Moment hierarchy for a compass–Heisenberg-type model on a four-coordinated trigonal net, K = (−1, −1), J = 0.1

Spins 1/2 with Pauli matrices σ = (X, Y, Z) sit on an infinite four-coordinated trigonal net. Its 3D cell has six sites (A1 to A6), and A5(0,0,−1) is A5 shifted by (0,0,−1) cells. Each cell's twelve bonds form two symmetry classes:
class 1, K₁ = −1: x-bonds A1–A5, A1–A5(0,0,−1), A2–A6, A2–A6(0,0,−1), A3–A4, A3–A4(0,0,−1) (making chains)
class 2, K₂ = −1: y-bonds A1–A2, A1–A3, A2–A3(0,0,1); z-bonds A4–A5(1,1,0), A4–A6(0,1,0), A5–A6(−1,0,−1) (making chains)
H = Σ K σᵞᵢσᵞⱼ + J Σ σᵢ·σⱼ counts each bond once, with J = 0.1. Here γ is the bond's own axis. Bound the ground-state energy per site, e.

Bounds and proved ranges are rounded outwards (lower ends down, upper ends up). Gaps and percentages come from the printed numbers.

Let k₁, k₂ be the means of ⟨σᵞσᵞ⟩ over each class and c₁, c₂ those of ⟨σ·σ⟩ over each class. Then e = −k₁ − k₂ + 0.1 c₁ + 0.1 c₂. A symmetry that permutes the bonds' axes permutes X, Y and Z with them, by a rotation that includes time reversal if the permutation is odd. One bond is diagonal in Bell states, with levels 0.7, 1.1, −0.9, −0.9. Term by term, e ≥ −2 × 0.9 = −1.8000.

Any state bounds e from above. These repeat a unit along the given cell vectors, perhaps with commuting or disjoint gates on top, so that interval arithmetic can evaluate them on the infinite lattice.
optimized unit | repeated by | e ≤
six unentangled spins | (1,0,0) (0,1,0) (0,0,1) | −0.9333
six spins with 12 commuting gates exp(−iθSᶻSᶻ), one a bond, in local axes | (1,0,0) (0,1,0) (0,0,1) | −1.0335
one 12-site cluster | (1,0,1) (0,1,1) (0,0,2) | −1.0058
one 12-site cluster joined by three 4-site gates | (1,0,1) (0,1,1) (0,0,2) | −1.0422

The matrix ⟨P†Q⟩ over any list of operators is positive semidefinite in every state. A ground state averaged over symmetries keeps its energy, so entries can be equated under translations and 12 point operations, and many vanish or coincide by spin symmetries and time reversal. Optimizing over the remaining entries, or moments, is a semidefinite program, whose dual certificate is verified in interval arithmetic. The list is centred on A1, with 1 included, and reach is the sum of an operator's sites' distances from the centre, in bonds. For example, with A1, A5, A2, A5(0,0,−1) as sites 0 to 3, the matrix's real part includes
P \ Q | X₀ | X₁ | X₂ | iZ₀Y₂ | iZ₀Y₃
X₀ | 1 | k₁ | ⟨X₀X₂⟩ | k₂ | ⟨Y₀Y₃⟩
X₁ | k₁ | 1 | ⟨X₁X₂⟩ | 0 | 0
X₂ | ⟨X₀X₂⟩ | ⟨X₁X₂⟩ | 1 | −⟨Z₀Z₂⟩ | 0
iZ₀Y₂ | k₂ | 0 | −⟨Z₀Z₂⟩ | 1 | ⟨Y₂Y₃⟩
iZ₀Y₃ | ⟨Y₀Y₃⟩ | 0 | 0 | ⟨Y₂Y₃⟩ | 1

rung | operators added (how many) | moments | e ≥ | relative gap to −1.0422 | uncertified k₁, k₂, c₁, c₂ | seconds
1 | X, Y, Z to reach 1 (15); H's own bond strings to reach 1 (12) | 17 | −1.2864 | 23% | 0.72, 0.68, 0.65, 0.50 | <0.1
2 | X, Y, Z to reach 2 (51) | 76 | −1.2834 | 23% | 0.72, 0.69, 0.68, 0.52 | <0.1
3 | other Pauli strings on bonds to reach 1 (24) | 76 | −1.1469 | 10% | 0.65, 0.59, 0.57, 0.40 | <0.1
4 | products of spins two steps apart to reach 2 (162) | 721 | −1.1212 | 7.6% | 0.68, 0.54, 0.61, 0.36 | 0.2
5 | three-spin products to reach 2 (162) | 721 | −1.1167 | 7.1% | 0.68, 0.54, 0.62, 0.38 | 0.3
6 | H's own bond strings to reach 4 (63); other Pauli strings on bonds to reach 4 (126); products of spins two steps apart to reach 3 (252); three-spin products to reach 3 (486) | 4160 | −1.0848 | 4.1% | 0.64, 0.54, 0.57, 0.39 | 25
Three-spin products live on connected triples.

Starting from rung 5's −1.1167, each group of operators is either dropped or extended by one shell, and the extensions' gains were used to choose rung 6:
operators | e ≥ if dropped | next reach (how many) | moments | e ≥ if extended
X, Y, Z | −1.1167 | 3 (117) | 2257 | −1.1064
H's own bond strings | −1.1167 | 3 (48) | 1408 | −1.1129
other Pauli strings on bonds | −1.1167 | 3 (96) | 1639 | −1.1064
products of spins two steps apart | −1.1411 | 3 (252) | 1677 | −1.1097
three-spin products | −1.1212 | 3 (486) | 2302 | −1.0956
Dropping products of spins two steps apart costs most, 0.0244 or 33% of that rung's gap. Of the extensions that were run, that of three-spin products gains most, 0.0211 or 28% of that rung's gap. Adding other Pauli strings on bonds gained 0.1365 at first, but none of that is lost by dropping them now.

Rung 6 raises the −1.8000 found by hand to −1.0848, with a separate certificate that isn't printed. So −1.0848 ≤ e ≤ −1.0422, which is 0.1089 to 0.1515 below the unentangled state's −0.9333. Diagonalizing 12 sites with periods (1,0,0) (0,1,0) (0,0,2) gives an uncertified −1.0797. Minimizing and maximizing a mean under rung 5 and e ≤ −1.0422 bounds it too.
symmetry-averaged mean | rung 6, uncertified | best trial state | proved range
k₁ | 0.641 | 0.867 | 0.215 to 0.957
k₂ | 0.539 | 0.263 | 0.167 to 0.925
c₁ | 0.570 | 0.862 | not run
c₂ | 0.389 | 0.014 | −0.177 to 0.971

At other values of J, rung 5 and a state with commuting gates, its repeating unit and angles chosen afresh for each row, give these bounds, beside the rung's uncertified means:
J | e ≥ | e ≤ | relative gap | k₁ | k₂ | c₁ | c₂
−0.5 | −2.1006 | −2.0706 | 1.4% | 0.89 | 0.25 | 0.93 | 0.98
−0.3 | −1.7234 | −1.6848 | 2.3% | 0.84 | 0.33 | 0.89 | 0.96
−0.1 | −1.3710 | −1.3060 | 5.0% | 0.72 | 0.49 | 0.76 | 0.86
0.3 | −0.9482 | −0.8691 | 9.1% | 0.59 | 0.55 | 0.32 | 0.30
0.5 | −0.9154 | −0.8791 | 4.1% | 0.04 | 0.60 | −0.88 | 0.33
0.9 | −1.6082 | −1.3491 | 19% | −0.31 | −0.34 | −1.35 | −1.17